Bounds on the magnetization curve of the spin-3/2 Heisenberg antiferromagnet on the stacked honeycomb lattice, J = (1, 1)

Spins 3/2 sit on the infinite stacked honeycomb lattice (identical layers directly above each other). Its 3D cell has two sites (A1, A2), and A2(−1,0,0) is A2 shifted by (−1,0,0) cells. Each cell's five bonds form two symmetry classes:
class 1, J₁ = 1: A1–A2, A1–A2(−1,0,0), A1–A2(0,−1,0) (in a layer, making sheets)
class 2, J₂ = 1: A1–A1(0,0,1), A2–A2(0,0,1) (between layers, making chains)
H = Σ J Sᵢ·Sⱼ − h Σ Sᶻᵢ counts each bond once, with ħ = 1. Bound the ground-state energy per site e at every h ≥ 0, and the field h* at which all spins become polarized.

Decimal bounds and ranges are rounded outwards (lower ends down, upper ends up). Gaps come from the rounded bounds.

Let c₁, c₂ be the mean of ⟨S·S⟩ over each class, and m that of ⟨Sᶻ⟩. Then e = (3/2)c₁ + c₂ − hm. A piece with total spin T has Tᶻ ≤ T, so any rising line under its levels, plotted against T, is an operator inequality in Tᶻ. Averaged over the piece's symmetry copies, it holds for these means in any state. S₁, S₂, … are a piece's spins as listed, and a sum of spins shares its letter with its quantum number.

The bond A1–A2 has levels −15/4, −11/4, −3/4, 9/4 at T = 0, 1, 2, 3, so c₁ ≥ max[−15/4, 2m − 15/4, 4m − 19/4, 6m − 27/4].
The bond A1–A1(0,0,1) likewise gives c₂ ≥ max[−15/4, 2m − 15/4, 4m − 19/4, 6m − 27/4].
(a) On the square {A1, A2(0,0,1), A2, A1(0,0,1)} (opposite corners first), K = S₁+S₂, L = S₃+S₄ and T = K+L give K·L = (1/2)T(T+1) − (1/2)L(L+1) − (1/2)K(K+1). Its lowest level for each T is −12, −11, −9, −6, −2, 3, 9 at T = 0, 1, 2, 3, 4, 5, 6, and Tᶻ averages to 4m. So
  2c₁ + 2c₂ ≥ max[−12, 4m − 12, 8m − 13, 12m − 15, 16m − 18, 20m − 22, 24m − 27].
(b) On the five-arm star {A1, A2, A1(0,0,1), A1(0,0,−1), A2(−1,0,0), A2(0,−1,0)}, K = S₂+…+S₆ and T = S₁+K give S₁·K = (1/2)T(T+1) − (1/2)K(K+1) − 15/8. Its lowest level for each T is −15/4, −21/4, −27/4, −33/4, −39/4, −45/4, −51/4, −23/4, 9/4, 45/4 at T = 0, 1, 2, 3, 4, 5, 6, 7, 8, 9, and Tᶻ averages to 6m. So
  3c₁ + 2c₂ ≥ max[−51/4, 42m − 219/4, 48m − 247/4, 54m − 279/4].

Minimizing e under these, with c₁ ≤ 9/4, c₂ ≤ 9/4 and |m| ≤ 3/2, gives a broken line:
h | optimal c₁, c₂ | optimal m | e ≥
0 to 5 | −59/20, −39/20 | 2/5 | −51/8 − (2/5)h
5 to 8 | −11/4, −7/4 | 1/2 | −47/8 − (1/2)h
8 to 10 | −7/4, −5/4 | 3/4 | −31/8 − (3/4)h
10 to 13 | −3/4, −1/4 | 1 | −11/8 − h
13 to 15 | 3/4, 3/4 | 5/4 | 15/8 − (5/4)h
above 15 | 9/4, 9/4 | 3/2 | 45/8 − (3/2)h
As e is concave in h, and its slope is at least −3/2, only the corners need proof, each by a positive combination of the inequalities. For example:
  h = 0: e = (1/2)(3c₁ + 2c₂) ≥ −51/8
  h = 10: e = (1/2)(c₁ − 4m) + (c₁ + c₂ − 8m) ≥ −19/8 − 9 = −91/8
  h = 15: e = (3/2)(c₁ − 6m) + (c₂ − 6m) ≥ −81/8 − 27/4 = −135/8

Trial states give upper bounds. In the cone state the spins have azimuth 0° at A1, 180° at A2, advancing by 0°, 0° and 180° per cell along the axes, and one polar angle θ. So e ≤ −(45/8) sin²θ + (45/8) cos²θ − (3/2)h cos θ, which is least at cos θ = (1/15)h, up to 1.
State 1 has all spins up: c₁ = 9/4, c₂ = 9/4 and m = 3/2, so e ≤ 45/8 − (3/2)h.

The pieces are added one at a time below. Gaps are relative to 5.625, the size of the trial energy at h = 0. The last column is what the inequalities allow once e is at most the trial energy, before that is rounded.
h | e ≥ from bonds | with (a) | with (b) | e ≤ | gap | m over its saturated value
0 | −9.375 | −7.875 | −6.375 | −5.625 (cone) | 13% | ≤ 0.36
2.5 | −9.375 | −7.875 | −7.375 | −5.937 (cone) | 26% | ≤ 0.48
5 | −9.375 | −8.375 | −8.375 | −6.875 (cone) | 27% | 0.06 to 0.60
7.5 | −10.625 | −9.625 | −9.625 | −8.437 (cone) | 21% | 0.18 to 0.72
10 | −11.875 | −11.375 | −11.375 | −10.625 (cone) | 13% | 0.30 to 0.84
12.5 | −14.375 | −13.875 | −13.875 | −13.437 (cone) | 7.8% | 0.55 to 0.92

Above h = 15 the lower bound equals the polarized state's energy, so h* ≤ 15. The cone is lower than that state up to h = 15. So h* = 15 exactly.